Certified correlations of a spin-½ Heisenberg strip with five sites, one triangle and one heptagon per cell

Each cell n ∈ ℤ has spins aₙ, bₙ, cₙ, dₙ and fₙ of length ½ (ħ = 1), and

H = Σₙ [aₙ·bₙ + aₙ·dₙ + bₙ·cₙ + bₙ·dₙ + cₙ·aₙ₊₁ + dₙ·fₙ + fₙ·cₙ₊₁].

Bound the mean of O = dₙ·fₙ, averaged over n, in every ground state, and then other correlations.

Bounds, including those on probabilities, are rounded outwards (lower ones down, upper ones up). Widths and probabilities come from the printed bounds.

The spectrum of O runs from −0.75 to 0.25. A matrix-product state of bond dimension χ = 48 has energy at most U = −2.2847 per cell. A ground state of H is a trial state for H + tΣₙO, so if that operator's energy is at least L(t), then t⟨O⟩ ≥ L(t) − U.

For t = −1, that operator is the sum of the translates of

K = a₂·b₂ + a₂·d₂ + b₂·c₂ + b₂·d₂ + c₂·a₃ + f₁·c₂.

The cluster also holds f₂, which this operator leaves free but the sectors count. The sectors of K begin at −2 for total spin ½, −2 for 3/2, −0.781 for 5/2 and 1.5 for 7/2. So ⟨O⟩ ≤ (−2 + 2.2847)/(−1) ≤ −0.284.

Averaged over translations, any state's density matrix on the consecutive sites a₁, b₁, c₁, d₁, f₁, a₂, b₂, c₂, d₂, f₂, a₃ (written a₁…a₃) has equal marginals on its first and last six spins. Minimizing the energy over all such matrices, at round values of t picked with hindsight from the optimization below, gives:

t | L(t) | ⟨O⟩
−1 | −1.937 | ≤ −0.347
−0.5 | −2.076 | ≤ −0.417
−0.2 | −2.2290 | ≤ −0.278
1 | −3.006 | ≥ −0.722
2 | −3.718 | ≥ −0.717
5 | −5.924 | ≥ −0.728

With t optimized for each side, and shown rounded, the interval closes as follows. Each row rests on separate certificates, which are not printed. At infinite t, H drops out, which leaves a bound on O alone, such as an end of its spectrum. Widths are fractions of the operator's spectral range.

best cluster tried of each length, by L(0) | L(0) | best t (lower, upper) | ⟨O⟩ | width | time
f₁…a₃ | −2.600 | ∞, −0.904 | −0.75 to −0.305 | 45% | 0.06 s
d₁…a₃ | −2.517 | ∞, −0.904 | −0.75 to −0.305 | 45% | 0.6 s
c₁…a₃ | −2.423 | 4.4, −0.813 | −0.738 to −0.339 | 40% | 0.2 s
f₁…d₃ | −2.403 | 4.2, −0.787 | −0.737 to −0.392 | 35% | 0.4 s
a₁…a₃ | −2.346 | 1.62, −0.56 | −0.716 to −0.419 | 30% | 2 s

Without any U, a₁…a₃ allows −0.75 to 0.25; with U = −1.342 (χ = 1), −0.75 to 0.25; with U = −1.95 (χ = 2), −0.75 to −0.014; with U = −2.203 (χ = 4), −0.744 to −0.295; with U = −2.257 (χ = 8), −0.730 to −0.373.

The same method bounds other means. The last two columns, from the density matrix that gives L(0) and from the trial state, are uncertified.

operator | spectral range | proved on a₁…a₃ | width | at L(0) | trial state
aₙ·bₙ | 1 | −0.563 to −0.135 | 43% | −0.402 | −0.385
aₙ·dₙ | 1 | −0.494 to 0.065 | 56% | −0.262 | −0.226
bₙ·cₙ | 1 | −0.588 to −0.173 | 42% | −0.438 | −0.461
bₙ·dₙ | 1 | −0.330 to 0.190 | 52% | 0.035 | 0.014
cₙ·aₙ₊₁ | 1 | −0.561 to −0.193 | 37% | −0.380 | −0.338
dₙ·fₙ | 1 | −0.716 to −0.419 | 30% | −0.603 | −0.613
fₙ·cₙ₊₁ | 1 | −0.486 to −0.100 | 39% | −0.295 | −0.276
cₙ·dₙ | 1 | −0.205 to 0.138 | 34% | −0.020 | −0.014
fₙ·aₙ₊₁ | 1 | −0.258 to 0.083 | 34% | −0.085 | −0.083

These averages over n have consequences. The spins dₙ and fₙ are entangled for at least some n, as −0.419 < −0.25, the limit for separable states, and form a singlet with mean probability 66.9 to 96.6%. The signs of ⟨aₙ·dₙ⟩, ⟨bₙ·dₙ⟩, ⟨cₙ·dₙ⟩ and ⟨fₙ·aₙ₊₁⟩ stay open.